A spin-1 Coulomb problem with Rashba coupling, in a Zeeman field

In effective atomic units, H = ½p² + 1.5(S_xp_y − S_yp_x) − ½S_z − 1/r, with spin-1 matrices S. Enclose E, the lowest level with J_z = L_z + S_z = −1, in the 2D continuum.

Bounds, including intermediate ones, are rounded outwards (lower ones down, upper ones up), and each ε up to which W ≥ 0 is proved is rounded down. Gaps and percentages come from the printed numbers.

Without the attraction, H₀ has the lowest band ½p² − √((1.5p_y)² + (1.5p_x)² + 0.5²). At its minimum the spin makes an angle with the field whose cosine is 2/9, and the energy is E₀ = −1.5²/2 − 0.5²/4.5 = −85/72.

Absorbing the coupling into a matrix gauge field costs at most (2.25 + 2.25)/2, so the diamagnetic inequality gives E ≥ −2 − 2.25 − 0.5 = −4.75. Giving 0.285p² to the attraction puts its lowest level in this sector, n = 1/2, at −2/0.57. Then the band of H₀ − 0.285p² starts at −1.5²/0.86 − 0.43·0.5²/4.5 ≥ −2.641. Together, E ≥ −6.150. From above, the trial function e^(−λr) with n, m, spin = 1/2, 0, −1 has ⟨H⟩ = 0.5λ² − 2λ + 0.5, and λ = 2 gives E ≤ −1.5.

To prove E ≥ ε, show that H − ε has no negative eigenvalue. For a share t of the kinetic energy, write H − ε = [t(p² + λ²)/2 − 1/r] + W. The bracket is diagonal in the Sturmians, which are Coulomb functions with the common exponent λ and ⟨1/r⟩ = 1. Its entries are tλn − 1, with n = radial nodes + |m| + ½, so only the first few are negative. If W ≥ 0, then W ≥ WP(PWP)⁻¹PW for any projector P (Aronszajn), and with P on a few Sturmians that leaves a finite matrix. For one function φ, with w = ⟨s, Wφ⟩ on each Sturmian s, the determinant changes sign, so that one negative eigenvalue is lifted, if ⟨φ, Wφ⟩ + Σw²/(tλn − 1) < 0. Sturmians left out of a table have w = 0.

Take t = 0.45, λ = 2.5 and ε = −3.56. Then the band of H₀ − 0.225p² starts at −1.5²/1.1 − 0.55·0.5²/4.5 ≥ −2.07602. That is at least ε + tλ²/2 = −2.15375, so W ≥ 0. For the single Sturmian φ with n, m, spin = 1/2, 0, −1,
  Wφ = [0.6875/r + 0.435 + 1.5(S_xp_y − S_yp_x) − ½S_z]φ.
The table has each operator's element between s and φ at λ = 1. By scaling, w is their sum with the weights 0.435/2.5 = 0.174, 1.5 and −0.5/2.5 = −0.2, plus 0.6875 for s = φ.
s (n, m, spin) | overlap | S_xp_y − S_yp_x | S_z | w | tλn − 1 | w²/(tλn − 1)
1/2, 0, −1 | 1/2 | 0 | −1/2 | 0.8745 | −0.4375 | −1.748
3/2, 0, −1 | −1/2 | 0 | 1/2 | −0.1870 | 0.6875 | 0.05086
3/2, −1, 0 | 0 | −1/2 | 0 | −0.7500 | 0.6875 | 0.8182
The last column and ⟨φ, Wφ⟩ = 0.8745 add up to −0.0044 < 0. That lifts the bracket's only negative entry, so E ≥ −3.56.

A mixture φ = Σ c·s does better, at t = 0.37, λ = 2.5 and ε = −3.05. Then the band of H₀ − 0.185p² starts at −1.5²/1.26 − 0.63·0.5²/4.5 ≥ −1.82072. That covers ε + tλ²/2 = −1.89375. With ⟨X⟩ for ⟨s, Xφ⟩ at λ = 2.5,
  w = ⟨s, Wφ⟩ = 1.575·n·c − 0.075⟨1⟩ + 1.5⟨S_xp_y − S_yp_x⟩ − 0.5⟨S_z⟩.
s (n, m, spin) | c | ⟨1⟩ | ⟨S_xp_y − S_yp_x⟩ | ⟨S_z⟩ | w | tλn − 1 | w²/(tλn − 1)
1/2, 0, −1 | 20 | 4.000 | −3.500 | −4.000 | 12.20 | −0.5375 | −276.9
3/2, 0, −1 | 0 | −3.600 | 0 | 3.600 | −1.530 | 0.3875 | 6.041
3/2, −1, 0 | 7 | 4.2000 | −12.949 | 0 | −3.201 | 0.3875 | 26.44
5/2, 0, −1 | −1 | −1.000 | 3.500 | 1.000 | 0.8875 | 1.3125 | 0.60
5/2, −1, 0 | 0 | −2.425 | 0 | 0 | 0.1819 | 1.3125 | 0.025
5/2, −2, +1 | 2 | 2.000 | −8.573 | 2.000 | −6.135 | 1.3125 | 28.68
7/2, 0, −1 | 0 | 0.6000 | 0 | −0.6000 | 0.2550 | 2.2375 | 0.029
7/2, −1, 0 | 0 | 0 | 2.225 | 0 | 3.338 | 2.2375 | 4.980
7/2, −2, +1 | 0 | −0.8944 | 0 | −0.8944 | 0.5143 | 2.2375 | 0.12
Here Σ cw = 208.4 and the last column sums to −210.0. Their total is negative, so E ≥ −3.05.

Now P takes all Sturmians with n ≤ N. The upper bound is Rayleigh–Ritz's in the same shells, with its own λ, and both are checked in interval arithmetic.
N | functions | λ | t | lower | upper | gap/binding | seconds, given λ
1/2 | 1 | 2.7 | 0.42 | −3.51 | −1.5 | 1.1 | 0.009
3/2 | 3 | 2.4 | 0.4 | −3.061 | −2.55 | 0.29 | 0.009
5/2 | 6 | 2.4 | 0.387 | −2.987 | −2.943 | 0.025 | 0.01
9/2 | 12 | 2.4 | 0.385 | −2.97276 | −2.97187 | 5.0e-4 | 0.01
13/2 | 18 | 2.4 | 0.385 | −2.9724946 | −2.972477 | 9.8e-6 | 0.01
19/2 | 27 | 2.4 | 0.38 | −2.972489761 | −2.972489718 | 2.4e-8 | 0.009
The binding energy obeys 1.791934162 ≤ E₀ − E ≤ 1.791934206, and relative gaps use its lower end. The earlier lower bounds fall short of the best upper one by 99.2% (diamagnetic inequality), 177% (shared kinetic energy), 33% (one-function projection) and 4.3% (mixture).

Perturbation theory from −2 adds 0.5 at first order, and −1.125 (|m| = 1) at second order. Its total, −2.625, is above the best upper bound by 19% of the binding energy.

At N = 9/2 and λ = 2.4, a small t leaves more Sturmians with tλn < 1, and a large t makes W ≥ 0 fail sooner:
t | 1/(tλ) | W ≥ 0 is proved up to ε = | lower
0.04 | 10.4 | −1.341 | none found
0.1 | 4.17 | −1.588 | −2.989
0.2 | 2.08 | −2.027 | −2.9749
0.385 | 1.08 | −2.9723 | −2.97276
0.69 | 0.604 | −5.634 | −5.64

The best Ritz function's moments (uncertified), with the first trial's in brackets, are ⟨1/r⟩ ≈ 3.56 (4.00), ⟨r⟩ ≈ 0.574 (0.500), ⟨S_xp_y − S_yp_x⟩ ≈ −1.91 (0) and ⟨S_z⟩ ≈ −0.484 (−1.00). The weights of abs(m) = 0, 1 and 2 are 0.5797, 0.3245 and 0.0958.

Other levels, bounded the same way:
sector | level | lower | upper | level − E ≥ | ≤
J_z = 1 | 1 | −3.5829 | −3.5828 | −0.6105 | −0.6103
J_z = 0 | 1 | −3.8443 | −3.8440 | −0.8719 | −0.8715
J_z = 2 | 1 | −1.8571 | −1.8570 | 1.1153 | 1.1155

The sector's lowest level of H + gS_z is concave in g, and its slope is the mean ⟨S_z⟩. So the chords between lower bounds at ±g and E ≤ −2.972489718 enclose that mean.
g | lower at g | lower at −g | mean ≥ | ≤
0.1 | −3.022441621 | −2.925756503 | −0.500 | −0.467
0.01 | −2.977344142 | −2.967667554 | −0.4855 | −0.4822
0.002 | −2.973458071 | −2.971522738 | −0.48418 | −0.48349